Building Bazley's bound for ¹A₁, ³A₁ and ³B₂ in two electrons on charges 1/2, 1, 1/2, 1/2 and 1/2 (centred square, R = 3 bohr)

Two electrons move in the continuum around fixed point charges: X(2), X(3), X(4) and X(5) go round a square, at a distance R from X(1) at its centre, where R = 3. In atomic units Ĥ = h₁ + h₂ + 1/r₁₂, with h = −∇²/2 − (1/2)/r_X(1) − 1/r_X(2) − (1/2)/r_X(3) − (1/2)/r_X(4) − (1/2)/r_X(5). Energies omit the Coulomb energy among the centres, 3·(1/4)/3 + (1/2)/3 + 2·(1/4)/4.243 + 2·(1/2)/4.243 + (1/4)/6 + (1/2)/6 ≈ 0.895. The point group is C2v, with X(1) at (0, 0, −0.50), X(2) at (0, 0, 2.50), X(3) at (0, 3.00, −0.50) and X(4) at (0, 0, −3.50) and the others placed by symmetry. In each of the sectors ¹A₁ (totally symmetric), ³A₁ and ³B₂ (transforming like y), the levels are E₀ ≤ E₁ ≤ …, with each multiplet counted once. Which configurations carry the lower bound on E₀?

Bounds are rounded outwards (lower ones down, upper ones up). Gaps and percentages come from the printed numbers.

The states of h below −0.21 are counted by the eigenvalues above 1 of its Birman–Schwinger kernel. Expanding that in 1425 Sturmians, with a bound on the rest, shows that eigenvalue number 29 is at most 0.989, so there are only 28: 12×a₁ + 7×b₂ + 6×b₁ + 3×a₂. Gaussian orbitals |i⟩ approximate those, and 4×a₁ + 3×b₂ + b₁ + a₂ more, marked °, allow for correlation. Bounds on their residuals prove h ≥ Σ eᵢ|i⟩⟨i| − 0.21(1 − P), where P projects on all 37. These are the main ones used below, with their radius about the centre of charge, their mean inverse distance from each kind of centre (which shows where they sit) and their e:

orbital | √⟨r²⟩ | ⟨1/r_X(1)⟩ | ⟨1/r_X(2)⟩ | ⟨1/r_X(3)⟩ | ⟨1/r_X(4)⟩ | e
1a₁ | 2.56 | 0.46 | 0.84 | 0.27 | 0.21 | −1.0267
2a₁ | 2.83 | 0.54 | 0.49 | 0.31 | 0.35 | −0.8209
1b₂ | 3.39 | 0.35 | 0.27 | 0.42 | 0.24 | −0.6868
3a₁ | 3.94 | 0.34 | 0.27 | 0.27 | 0.56 | −0.5728
4a₁ | 4.3 | 0.39 | 0.25 | 0.34 | 0.22 | −0.5249
2b₂ | 4.5 | 0.26 | 0.30 | 0.25 | 0.21 | −0.4547
5a₁ | 5.2 | 0.23 | 0.29 | 0.22 | 0.17 | −0.4134
6a₁ | 5.8 | 0.24 | 0.24 | 0.18 | 0.19 | −0.3816
3b₂ | 6.5 | 0.21 | 0.18 | 0.21 | 0.17 | −0.3517
7a₁ | 5.5 | 0.23 | 0.25 | 0.22 | 0.26 | −0.3272
13a₁° | 5.1 | 0.33 | 0.48 | 0.24 | 0.38 | −0.1922
10b₂° | 6.1 | 0.38 | 0.27 | 0.31 | 0.21 | −0.0958
16a₁° | 6.3 | 0.31 | 0.64 | 0.21 | 0.17 | −0.0866

Without repulsion a configuration has its bare energy, the sum of its e. A state with an electron outside P is only known to lie above −1.0267 − 0.21 = −1.2367, a ceiling on every bound from these orbitals. Bazley's projection restores part of the repulsion: by Cauchy–Schwarz, 1/r₁₂ is at least the operator that is (Q r₁₂ Q)⁻¹ on a set Q of configurations and 0 elsewhere, so that replacement lowers every level. A bound is set either by an eigenvalue of the matrix inside Q or by something left outside. Q starts from the lowest configuration. Each later step adds the lowest one outside if that holds the bound down, and otherwise the one that gains most at that step. The first few give a certificate: with their bare energies D on a diagonal and a rounded matrix M ≥ Q r₁₂ Q, completing squares in D + M⁻¹ − x leaves as many negative ones as there are eigenvalues below x. That is done with the exact M⁻¹ and shown rounded, without terms under 0.0005, and rounding M and x can leave it a little below the table's row for the same configurations. The conclusions use each table's last row, and not these short certificates.

¹A₁ has 16·17/2 (a₁⊗a₁) + 10·11/2 (b₂⊗b₂) + 7·8/2 (b₁⊗b₁) + 4·5/2 (a₂⊗a₂) = 229 configurations. From above, 256 correlated Gaussians give −1.6559, which leaves 0.3975 to recover from bare (1a₁)².

added to Q | its bare energy | bound set by | E₀ ≥ | recovered
(1a₁)² | −1.0267 − 1.0267 = −2.0534 | 1a₁ 2a₁ | −1.8476 | 51.8%
1a₁ 2a₁ | −1.0267 − 0.8209 = −1.8476 | Q's matrix | −1.6810 | 93.7%
1a₁ 4a₁ | −1.0267 − 0.5249 = −1.5516 | Q's matrix | −1.6776 | 94.5%
(2a₁)² | −0.8209 − 0.8209 = −1.6418 | Q's matrix | −1.6763 | 94.9%
(1b₂)² | −0.6868 − 0.6868 = −1.3736 | Q's matrix | −1.6751 | 95.2%
1a₁ 5a₁ | −1.0267 − 0.4134 = −1.4401 | Q's matrix | −1.6740 | 95.4%
1a₁ 16a₁° | −1.0267 − 0.0866 = −1.1133 | Q's matrix | −1.6730 | 95.7%
all 229 |  | Q's matrix | −1.6641 | 97.9%

For the first three, with x = −1.68:

rows of M | rows of M⁻¹, to four decimals | diagonal of D + M⁻¹ − x
2.57  −0.62  0.49 | 0.4147  0.0782  −0.0353 | 0.0413
−0.62  3.04  −0.55 | 0.0782  0.3511  0.0341 | 0.1835
0.49  −0.55  4.54 | −0.0353  0.0341  0.2282 | 0.3566

The quadratic form is about 0.357(v₃ − 0.099v₁ + 0.096v₂)² + 0.180(v₂ + 0.453v₁)² + 0.0009v₁². Outside Q nothing is below (2a₁)² at −1.6418, so E₀ ≥ −1.68, against the table's −1.6776.

³A₁ has 16·15/2 (a₁⊗a₁) + 10·9/2 (b₂⊗b₂) + 7·6/2 (b₁⊗b₁) + 4·3/2 (a₂⊗a₂) = 192 configurations. From above, 256 correlated Gaussians give −1.5903, which leaves 0.2573 to recover from bare 1a₁ 2a₁.

added to Q | its bare energy | bound set by | E₀ ≥ | recovered
1a₁ 2a₁ | −1.0267 − 0.8209 = −1.8476 | Q's matrix | −1.6050 | 94.3%
2a₁ 3a₁ | −0.8209 − 0.5728 = −1.3937 | Q's matrix | −1.6027 | 95.2%
2a₁ 4a₁ | −0.8209 − 0.5249 = −1.3458 | Q's matrix | −1.6011 | 95.8%
1a₁ 6a₁ | −1.0267 − 0.3816 = −1.4083 | Q's matrix | −1.6006 | 96.0%
1b₂ 2b₂ | −0.6868 − 0.4547 = −1.1415 | Q's matrix | −1.6001 | 96.2%
2a₁ 7a₁ | −0.8209 − 0.3272 = −1.1481 | Q's matrix | −1.5997 | 96.3%
2a₁ 13a₁° | −0.8209 − 0.1922 = −1.0131 | 1a₁ 3a₁ | −1.5995 | 96.4%
all 192 |  | Q's matrix | −1.5944 | 98.4%

For the first three, with x = −1.603:

rows of M | rows of M⁻¹, to four decimals | diagonal of D + M⁻¹ − x
4.13  −0.61  −0.49 | 0.2496  0.0308  0.0249 | 0.0050
−0.61  4.88  0.07 | 0.0308  0.2088  0.0001 | 0.4181
−0.49  0.07  4.82 | 0.0249  0.0001  0.2100 | 0.4672

The quadratic form is about 0.467(v₃ + 0.053v₁)² + 0.418(v₂ + 0.074v₁)² + 0.0014v₁². Outside Q nothing is below 1a₁ 3a₁ at −1.5995, so E₀ ≥ −1.603, against the table's −1.6011.

³B₂ has 16·10 (a₁⊗b₂) + 7·4 (b₁⊗a₂) = 188 configurations. From above, 256 correlated Gaussians give −1.4646, which leaves 0.2489 to recover from bare 1a₁ 1b₂.

added to Q | its bare energy | bound set by | E₀ ≥ | recovered
1a₁ 1b₂ | −1.0267 − 0.6868 = −1.7135 | 2a₁ 1b₂ | −1.5077 | 82.7%
2a₁ 1b₂ | −0.8209 − 0.6868 = −1.5077 | 1a₁ 2b₂ | −1.4814 | 93.3%
1a₁ 2b₂ | −1.0267 − 0.4547 = −1.4814 | Q's matrix | −1.4796 | 94.0%
1b₂ 4a₁ | −0.6868 − 0.5249 = −1.2117 | Q's matrix | −1.4763 | 95.3%
1a₁ 3b₂ | −1.0267 − 0.3517 = −1.3784 | Q's matrix | −1.4747 | 95.9%
2a₁ 2b₂ | −0.8209 − 0.4547 = −1.2756 | Q's matrix | −1.4735 | 96.4%
1a₁ 10b₂° | −1.0267 − 0.0958 = −1.1225 | Q's matrix | −1.4730 | 96.6%
all 188 |  | Q's matrix | −1.4685 | 98.4%

For the first four, with x = −1.478:

rows of M | rows of M⁻¹, to four decimals | diagonal of D + M⁻¹ − x
4.29  0.00  −0.44  −0.77 | 0.2411  −0.0040  0.0222  0.0319 | 0.0056
0.00  4.42  −0.23  0.72 | −0.0040  0.2316  0.0114  −0.0291 | 0.2019
−0.44  −0.23  4.66  0.06 | 0.0222  0.0114  0.2173  −0.0007 | 0.2139
−0.77  0.72  0.06  5.87 | 0.0319  −0.0291  −0.0007  0.1781 | 0.4444

The quadratic form is about 0.444(v₄ + 0.072v₁ − 0.065v₂ − 0.002v₃)² + 0.214(v₃ + 0.104v₁ + 0.053v₂)² + 0.199(v₂ − 0.016v₁)² + 0.0010v₁². Outside Q nothing is below 1a₁ 3b₂ at −1.3784, so E₀ ≥ −1.478, against the table's −1.4763.

Taking out of the full Q every configuration with an orbital of one symmetry lowers the bounds by:

orbitals | ¹A₁ | ³A₁ | ³B₂
a₁ | 0.3893 (to bare (1a₁)²) | 0.2532 (to bare 1a₁ 2a₁) | 0.2450 (to bare 1a₁ 1b₂)
b₂ | 0.0032 | 0.0010 | 0.2450 (to bare 1a₁ 1b₂)
b₁ | 0.0017 | 0.0005 | 0.0005
a₂ | 0.0001 | under 0.0001 | 0.0005

The full bounds took 46 s. In the vector that attains each (uncertified), the slack comes from the projected repulsion and from replacing h by e. Those two parts reach from the unrounded bound up to that vector's own true energy, and so need not add up to the gap to the Gaussians' upper bound. That gap is also given relative to the ionization energy (the ion's ground energy, from a separate trial function, less this level's upper bound: −1.026 + 1.655 = 0.629 for ¹A₁, −1.026 + 1.590 = 0.564 for ³A₁, −1.026 + 1.464 = 0.438 for ³B₂).

sector | leading weights | true − projected repulsion | ⟨h₁ + h₂⟩ − bare | gap
¹A₁ | (1a₁)² 0.733, 1a₁ 2a₁ 0.181, (2a₁)² 0.040 | 0.3193 − 0.3102 = 0.0091 | 0.0022 | 0.0082 (1.3%)
³A₁ | 1a₁ 2a₁ 0.948, 1a₁ 3a₁ 0.028, 2a₁ 3a₁ 0.0068 | 0.2377 − 0.2357 = 0.0020 | 0.0025 | 0.0041 (0.73%)
³B₂ | 1a₁ 1b₂ 0.958, 1a₁ 3b₂ 0.014, 1a₁ 2b₂ 0.012 | 0.2314 − 0.2297 = 0.0017 | 0.0025 | 0.0039 (0.89%)